Model of an ion on its first red and second blue sidebands: lowest level of a sector

A doublet (σz = ±1, σ₊ = σ₋† = |↑⟩⟨↓|) couples to an untruncated oscillator a. In units of a's quantum,
H = a†a + 1.5σz + 0.8(aσ₊ + a†σ₋) + 0.6(a†²σ₊ + a²σ₋).
Enclose the lowest energy E among the states that H connects to |0,↓⟩ (no quanta).

Bounds are rounded outwards (lower ones down, upper ones up). Gaps, misses and percentage errors come from the printed numbers.

aσ₊ annihilates |0,↓⟩, and a†²σ₊ and a†σ₋ alternately generate |0,↓⟩, |2,↑⟩, |3,↓⟩, |5,↑⟩, |6,↓⟩, …. In this chain d(n) = ⟨n|H|n⟩ and β(n) = ⟨n−1|H|n⟩², counting sites from 0.
|3j,↓⟩: d(2j) = 3j − 1.5, β(2j) = 0.64(3j).
|3j+2,↑⟩: d(2j+1) = (3j+2) + 1.5 = 3j + 3.5, β(2j+1) = 0.36(3j+2)(3j+1).
Thus d = −1.5, 3.5, 1.5, 6.5, 4.5, 9.5, 7.5, 12.5, … and β = 0, 0.72, 1.92, 7.2, 3.84, 20.16, 5.76, 39.6, ….

For any weight q > 0, a link can lower the energy by at most qψ(n)² + (β/q)ψ(n−1)², by a completed square. So H ≥ diag R, with R(n) = d(n) − q(n) − β(n+1)/q(n+1) and q(0) = 0. The weights q(2j) = 0.2(3j) and q(2j+1) = 3j+2 give
R(2j) = 3j − 1.5 − 0.2(3j) − 0.36(3j+1) = 1.32j − 1.86,
R(2j+1) = 3j + 3.5 − (3j+2) − 3.2 = −1.7.
So R = −1.86, −1.7, −0.54, −1.7, 0.78, … and E ≥ R(0) = −1.86.

Now keep sites 0 to 5 exact. For the tail, q(2j) = 0.5(3j) and q(2j+1) = 0.9(3j+2) give
R(2j) = 3j − 1.5 − 0.5(3j) − 0.4(3j+1) = 0.3j − 1.9,
R(2j+1) = 3j + 3.5 − 0.9(3j+2) − 1.28 = 0.3j + 0.42.
Beyond site 5, R(n) ≥ R(6) = −1 ≥ x = −1.6682, so there the pivots of H − x, eliminated inwards by p(n) = d(n) − x − β(n+1)/p(n+1), are at least q(n). From q(6) = 4.5, rounding down:
p(5): 11.1682 − 5.76/4.5 → 9.8882
p(4): 6.1682 − 20.16/9.8882 → 4.1294
p(3): 8.1682 − 3.84/4.1294 → 7.2382
p(2): 3.1682 − 7.2/7.2382 → 2.1734
p(1): 5.1682 − 1.92/2.1734 → 4.2847
p(0): 0.1682 − 0.72/4.2847 → 0.0001
All are positive, so E ≥ −1.6682. The state ψ = (100, −20, 13, −5, 2, −1) has Σψ² = 10599 and Σdψ² = −15000 + 1400 + 253.5 + 162.5 + 18 + 9.5 = −13156.5, and the links subtract 2(2000√0.72 + 260√1.92 + 65√7.2 + 10√3.84 + 2√20.16) ≥ 4520.6, so ⟨H⟩ ≤ (−13156.5 − 4520.6)/10599 ≤ −1.6678.

The coupling lowers the level by S = d(0) − E ≈ 0.168. Each row is a separate certificate, whose pivots keep more digits than the worked ones.
last site kept | lower (pivots) | upper (chain cut there) | gap/S | time
1 | −1.685 | −1.640 | 0.27 | 3 ms
2 | −1.682 | −1.658 | 0.14 | 4 ms
4 | −1.6685 | −1.6674 | 0.0065 | 4 ms
6 | −1.668029 | −1.667987 | 2.5e-4 | 4 ms
8 | −1.6680127 | −1.6680113 | 8.3e-6 | 4 ms
10 | −1.668012219 | −1.668012179 | 2.4e-7 | 5 ms

The bound −1.86 misses by 114% of S, of which 14% is ⟨R⟩ − R(0) and 86% the dropped squares. Uncertified, ⟨a†a⟩ ≈ 0.133 and ⟨σz⟩ ≈ −0.922.

Second-order perturbation theory about site 0 gives −1.5 − 0.72/5 ≈ −1.6440, which is too high by 14% of S. Fourth order adds (0.72/5²)(0.72/5 − 1.92/3) ≈ −0.0143, and the sum, −1.6583, is too high by 5.8% of S.

With the couplings scaled by λ, new round weights, and the miss and S taken from each row's upper bound:
λ | bound from the least R | E | its miss/S
0.25 | −1.52250 | [−1.50906, −1.50905] | 149%
0.5 | −1.5900 | [−1.5370, −1.5369] | 144%
1.5 | −7.50 | [−4.03, −4.02] | 138%